Density-matrix conditions for a seven-site cluster with 13 bonds in the Hubbard model

The seven sites have one orbital each, and the 13 bonds are 1–2–3–4, 1–3, 1–4, 1–5, 1–6, 1–7, 2–4, 2–5, 2–7, 3–5 and 3–6. The Hamiltonian is H = −t Σ hᵢⱼ + Σ εᵢnᵢ + U Σ nᵢ↑nᵢ↓, where hᵢⱼ = Σσ (c†ᵢσ cⱼσ + h.c.) hops along a bond. Here t = 1 and U = 2, so energies are in units of t. The site energy εᵢ is 3 on sites 4 and 5, and 0 elsewhere.

We bound E₀, the lowest energy of this finite lattice model with seven electrons and any spin, by minimizing ⟨H⟩ under conditions that every two-electron density matrix obeys. The dual solutions are verified in interval arithmetic.

Bounds are rounded outwards (lower ones down, upper ones up). Gaps, gains and their percentages come from the printed numbers.

The one-electron levels are −3.648, −0.618, 0.199, 1.346, 1.618, 3 and 4.104, so seven free electrons leave an open shell, with one in the orbital at 1.346. The best determinant found gives E₀ ≤ −2.5120 and a Lanczos vector of spin 1/2 over 1225 determinants gives E₀ ≤ −2.7014, a correlation energy of 0.1894.

Averaged over spin rotations and the four permutations of the sites that preserve H, the one- and two-electron density matrices have 245 distinct entries, which fix ⟨H⟩ and are tied by ⟨Σnᵢ⟩ = 7 and ⟨c†c(Σnᵢ − 7)⟩ = 0. Condition D asks for ⟨A†A⟩ ≥ 0 for every combination A of products cc, which gives blocks of 28 singlet and 21 triplet pairs. Alone, it lets all 21 electron pairs take the ground state of two electrons with the one-body terms divided by 6. That energy is at least −1.0338 for a singlet and −0.7111 for a triplet, so E₀ ≥ 21×(−1.0338) = −21.7098. This puts 6.54 electrons in one orbital.

Q does the same for c†c†, and G for c†c less a constant, with 49 charge and 49 spin operators. T1 and T2 ask for ⟨A†A + AA†⟩ ≥ 0 with A made of ccc or of c†cc, in which three-electron terms cancel; T2 has 343 spin-½ and 147 spin-3/2 operators. Symmetry splits the blocks further.

conditions | largest block | seconds | E₀ ≥ | gap/correlation energy
DQ | 14 | 0.09 | −3.020 | 168%
DG | 21 | 0.2 | −2.943 | 128%
DQG | 21 | 0.2 | −2.7685 | 35%
DQG + T1 | 40 | 0.4 | −2.7368 | 19%
DQG + T2 terms within a bond | 37 | 0.3 | −2.7680 | 35%
DQG + T2 terms on any two sites | 55 | 0.4 | −2.7575 | 30%
DQG + T1 + T2 | 124 | 2.5 | −2.7142 | 6.8%
DQG at Sᶻ = ½, without the spin average | 41 | 1.2 | −2.7360 | 18%

The optima found violate the missing conditions by these lowest eigenvalues, for A with a unit vector of coefficients over distinct products of spin orbitals.

optimum | Q (singlet, triplet) | G (charge, spin) | T1 (spin ½, 3/2) | T2 (spin ½, 3/2)
D | −2.4, −2.4 | −2.1, −16 | −2.5, −2.5 | −16, −16
DQ | imposed | −0.062, −0.064 | −0.051, −0.032 | −0.12, −0.083
DG | −0.084, −0.028 | imposed | −0.083, −0.029 | −0.10, −0.042
DQG | imposed | imposed | −0.013, −0.0036 | −0.018, −0.0070
DQG + T1 | imposed | imposed | imposed | −0.0053, −0.0026

A most violated T2 operator at the DQG optimum has 2%, 66% and 32% of its weight on one, two and three sites. Of the 0.0543 that T1 and T2 gain together, T1 alone brings 58% and T2 within bonds 1%. Taking one block out of DQG lowers its unrounded bound by 0.094 for Q's singlets, 0.094 for G's spin block, 0.063 for D's singlets, 0.006 for G's charge block and 0.003 for Q's triplets, and by under 0.001 for D's triplets. Some of the uncertified optimal moments compare with the symmetry-averaged trial state's as follows.

moment | DQ | DQG | all five | trial state
⟨n₁⟩ | 1.242 | 1.252 | 1.256 | 1.260
⟨n₂⟩ | 1.155 | 1.151 | 1.154 | 1.154
⟨n₄⟩ | 0.300 | 0.268 | 0.254 | 0.250
⟨n₆⟩ | 1.424 | 1.455 | 1.464 | 1.466
⟨n₁↑n₁↓⟩ | 0.263 | 0.291 | 0.302 | 0.307
⟨n₂↑n₂↓⟩ | 0.233 | 0.273 | 0.283 | 0.285
⟨n₄↑n₄↓⟩ | 0.002 | 0.005 | 0.008 | 0.010
⟨n₆↑n₆↓⟩ | 0.439 | 0.483 | 0.497 | 0.500
⟨h₁₂⟩ | 0.114 | 0.135 | 0.143 | 0.142
⟨h₁₄⟩ | 0.527 | 0.501 | 0.492 | 0.490
⟨h₁₆⟩ | 0.726 | 0.697 | 0.686 | 0.680
⟨h₂₃⟩ | 0.787 | 0.808 | 0.806 | 0.813
⟨h₂₄⟩ | 0.668 | 0.679 | 0.684 | 0.685
⟨S₁·S₂⟩ | 0.027 | 0.023 | 0.022 | 0.022
⟨S₁·S₄⟩ | −0.032 | −0.029 | −0.023 | −0.021
⟨S₁·S₆⟩ | −0.102 | −0.036 | −0.035 | −0.032
⟨S₂·S₃⟩ | −0.101 | −0.075 | −0.072 | −0.073
natural occupation 3 | 1.935 | 1.955 | 1.960 | 1.963
natural occupation 4 | 1.000 | 1.000 | 1.002 | 1.008
natural occupation 5 | 0.065 | 0.063 | 0.066 | 0.058

As the electron number N varies, the first three rungs give these lower bounds.

N | best determinant | trial spin | E₀ ≤ | DQ | DG | DQG | last gap/correlation energy
3 | −7.288 | 1/2 | −7.372 | −7.491 | −7.394 | −7.390 | 21%
4 | −7.127 | 0 | −7.381 | −7.598 | −7.413 | −7.407 | 10%
5 | −6.138 | 1/2 | −6.367 | −6.745 | −6.537 | −6.487 | 52%
6 | −4.815 | 0 | −5.150 | −5.511 | −5.234 | −5.191 | 12%
7 | −2.5120 | 1/2 | −2.7014 | −3.020 | −2.943 | −2.7685 | 35%
8 | 0.228 | 1 | 0.172 | −0.080 | −0.147 | 0.105 | 120%
9 | 3.344 | 1/2 | 3.279 | 3.093 | 2.970 | 3.223 | 86%